Closed walks for free fermions on a graph of nine sites and 15 bonds

Each site has one fermion mode, and the number of particles is free. Enclose the lowest eigenvalue E₀ of
  (a) H = (c₁†c₂ − 2c₁†c₃ − c₁†c₄ − c₂†c₃ − 2c₂†c₅ − 2c₃†c₆ − 2c₃†c₇ − 2c₄†c₅ + c₄†c₇ − 2c₄†c₈ − c₅†c₆ − 2c₅†c₉ + c₆†c₉ − 2c₇†c₈ − c₇†c₉ + h.c.)
  (b) H = (−2c₁†c₂ − c₁†c₃ − 2c₁†c₄ − 2c₂†c₃ − 2c₂†c₅ − 2c₃†c₆ − c₃†c₇ − c₄†c₅ − 2c₄†c₇ − c₄†c₈ − 2c₅†c₆ − c₅†c₉ − 2c₆†c₉ − c₇†c₈ − 2c₇†c₉ + h.c.)
  (c) H = (−c₁†c₂ − 3c₁†c₃ − 3c₁†c₄ − 3c₂†c₃ − 3c₂†c₅ − 3c₃†c₆ − c₃†c₇ − c₄†c₅ − c₄†c₇ − 3c₄†c₈ − 3c₅†c₆ − 3c₅†c₉ − c₆†c₉ − 3c₇†c₈ − 3c₇†c₉ + h.c.) + 2c₁†c₁ + 2c₂†c₂ + c₄†c₄ + 2c₆†c₆ + c₇†c₇ + 2c₈†c₈ + 2c₉†c₉

Bounds, including intermediate ones, are rounded outwards (lower ones down, upper ones up). Percentages come from the rounded numbers as printed.

(a) Let T be the one-particle matrix. Filling its negative levels gives E₀ = (tr T − S)/2, with S = tr |T|. S is bounded through the traces of powers of T, which are sums over closed walks. Here tr T = 0. Applied to each site's unit vector, T, T² and T³ give
  site 1 (and 9, in another order): (0, 1, −2, −1, 0, 0, 0, 0, 0), (6, 2, −1, 0, 0, 4, 3, 2, 0), (4, 7, −28, −7, −8, 2, −2, −6, 1)
  site 2 (and 6): (1, 0, −1, 0, −2, 0, 0, 0, 0), (2, 6, −2, 3, 0, 4, 2, 0, 4), (7, 4, −22, 0, −30, 8, 3, −10, 2)
  site 3 (and 5): (−2, −1, 0, 0, 0, −2, −2, 0, 0), (−1, −2, 13, 0, 4, 0, 0, 4, 0), (−28, −22, 4, −15, 4, −30, −34, 0, −8)
  site 4 (and 7): (−1, 0, 0, 0, −2, 0, 1, −2, 0), (0, 3, 0, 10, 0, 2, 4, −2, 3), (−7, 0, −15, 8, −34, 3, 11, −28, −2)
  site 8: (0, 0, 0, −2, 0, 0, −2, 0, 0), (2, 0, 4, −2, 4, 0, −2, 8, 2), (−6, −10, 0, −28, 0, −10, −28, 8, −6)
Their squared norms add up to tr T² = 2·6 + 2·6 + 2·13 + 2·10 + 8 = 78, tr T⁴ = 2·70 + 2·89 + 2·206 + 2·142 + 112 = 1126 and tr T⁶ = 2·1007 + 2·1626 + 2·3645 + 2·2412 + 1904 = 19284. By Hölder's inequality, √((tr T²)³/tr T⁴) ≤ S ≤ √(n tr T²) for n sites. That is √(78³/1126) ≤ S ≤ √(9·78), or 20.5292 ≤ S ≤ 26.4953.

By the rows' sums of absolute values, every level has a size x between 0 and 7. Sum over the levels a polynomial that is nonnegative there, and whose only odd power is x:
  (x − 3)²(7 − x)(x + 13) = −x⁴ + 118x² − 600x + 819, so S ≤ (−1126 + 118·78 + 819·9)/600 ≤ 25.7484
  (x² − 6x + 8)²(x² + 12x + 44) = x⁶ − 48x⁴ + 1200x² − 3456x + 2816, so S ≤ (19284 − 48·1126 + 1200·78 + 2816·9)/3456 = 7015/288 ≤ 24.3577
Finally, E₀ = −S/2.

Hence −12.1789 ≤ E₀ ≤ −10.2646, a gap of 19% of the upper bound's depth below the spectrum's mean (at 0). Numerically (uncertified) E₀ ≈ −11.8273, so the upper bound has 82% of the slack.

(b) Here tr T = 0. Applied to each site's unit vector, T, T² and T³ give
  site 1 (and 9): (0, −2, −1, −2, 0, 0, 0, 0, 0), (9, 2, 4, 0, 6, 2, 5, 2, 0), (−8, −38, −22, −36, −8, −20, −6, −5, −20)
  site 2 (and 6): (−2, 0, −2, 0, −2, 0, 0, 0, 0), (2, 12, 2, 6, 0, 8, 2, 0, 2), (−38, −8, −44, −8, −48, −8, −18, −8, −20)
  site 3 (and 5): (−1, −2, 0, 0, 0, −2, −1, 0, 0), (4, 2, 10, 4, 8, 0, 0, 1, 6), (−22, −44, −8, −17, −14, −48, −31, −4, −8)
  site 4 (and 7): (−2, 0, 0, 0, −1, 0, −2, −1, 0), (0, 6, 4, 10, 0, 2, 1, 2, 5), (−36, −8, −17, −4, −31, −18, −36, −11, −6)
  site 8: (0, 0, 0, −1, 0, 0, −1, 0, 0), (2, 0, 1, 2, 1, 0, 2, 2, 2), (−5, −8, −4, −11, −4, −8, −11, −4, −5)
So tr T² = 2·9 + 2·12 + 2·10 + 2·10 + 2 = 84, tr T⁴ = 2·170 + 2·260 + 2·237 + 2·186 + 22 = 1728 and tr T⁶ = 2·4213 + 2·6664 + 2·6314 + 2·4403 + 468 = 43656. By Hölder's inequality, √(84³/1728) ≤ S ≤ √(9·84), or 18.5202 ≤ S ≤ 27.4955.

Now x ≤ 6:
  (2x − 5)²(6 − x)(x + 11) = −4x⁴ + 339x² − 1445x + 1650, so S ≤ (−4·1728 + 339·84 + 1650·9)/1445 = 126/5 = 25.2
  (x² − 7x + 9)²(x² + 14x + 58) = x⁶ − 71x⁴ + 2203x² − 6174x + 4698, so S ≤ (43656 − 71·1728 + 2203·84 + 4698·9)/6174 = 1177/49 ≤ 24.0205
  x(x − 4)²(6 − x)(7x² + 98x + 400) = −7x⁶ + 524x⁴ − 16192x² + 38400x, so S ≥ (7·43656 − 524·1728 + 16192·84)/38400 ≥ 19.7981
Finally, E₀ = −S/2.

Hence −12.0103 ≤ E₀ ≤ −9.8990, a gap of 21% of the upper bound's depth below the spectrum's mean (at 0). Numerically E₀ ≈ −11.2185, so the upper bound has 62% of the slack.

(c) Here tr T = 12. Applied to each site's unit vector, T, T² and T³ give
  site 1 (and 9): (2, −1, −3, −3, 0, 0, 0, 0, 0), (23, 5, −3, −9, 6, 9, 6, 9, 0), (77, −22, −117, −117, −33, 9, −9, 27, −45)
  site 2 (and 6): (−1, 2, −3, 0, −3, 0, 0, 0, 0), (5, 23, −3, 6, −6, 18, 3, 0, 9), (−22, 68, −141, −6, −156, 54, −27, −27, 9)
  site 3 (and 5): (−3, −3, 0, 0, 0, −3, −1, 0, 0), (−3, −3, 28, 10, 18, −6, −1, 3, 6), (−117, −141, 37, −7, −1, −156, −66, −21, −33)
  site 4 (and 7): (−3, 0, 0, 1, −1, 0, −1, −3, 0), (−9, 6, 10, 21, −1, 3, 7, −6, 6), (−117, −6, −7, 60, −66, −27, −24, −96, −9)
  site 8: (0, 0, 0, −3, 0, 0, −3, 2, 0), (9, 0, 3, −6, 3, 0, −6, 22, 9), (27, −27, −21, −96, −21, −27, −96, 80, 27)
So tr T² = 2·23 + 2·23 + 2·28 + 2·21 + 22 = 212, tr T⁴ = 2·878 + 2·1049 + 2·1308 + 2·789 + 736 = 8784 and tr T⁶ = 2·37796 + 2·53816 + 2·65211 + 2·32332 + 28630 = 406940. By Hölder's inequality, √(212³/8784) ≤ S ≤ √(9·212), or 32.9349 ≤ S ≤ 43.6807.

Now x ≤ 10:
  (x − 4)²(10 − x)(x + 18) = −x⁴ + 228x² − 1568x + 2880, so S ≤ (−8784 + 228·212 + 2880·9)/1568 = 2046/49 ≤ 41.7552
  (x² − 9x + 15)²(x² + 18x + 96) = x⁶ − 117x⁴ + 6021x² − 21870x + 21600, so S ≤ (406940 − 117·8784 + 6021·212 + 21600·9)/21870 ≤ 38.8690
Finally, E₀ = (12 − S)/2.

Hence −13.4345 ≤ E₀ ≤ −10.4674, a gap of 18% of the upper bound's depth below the spectrum's mean (at 6). Numerically E₀ ≈ −12.8129, so the upper bound has 79% of the slack.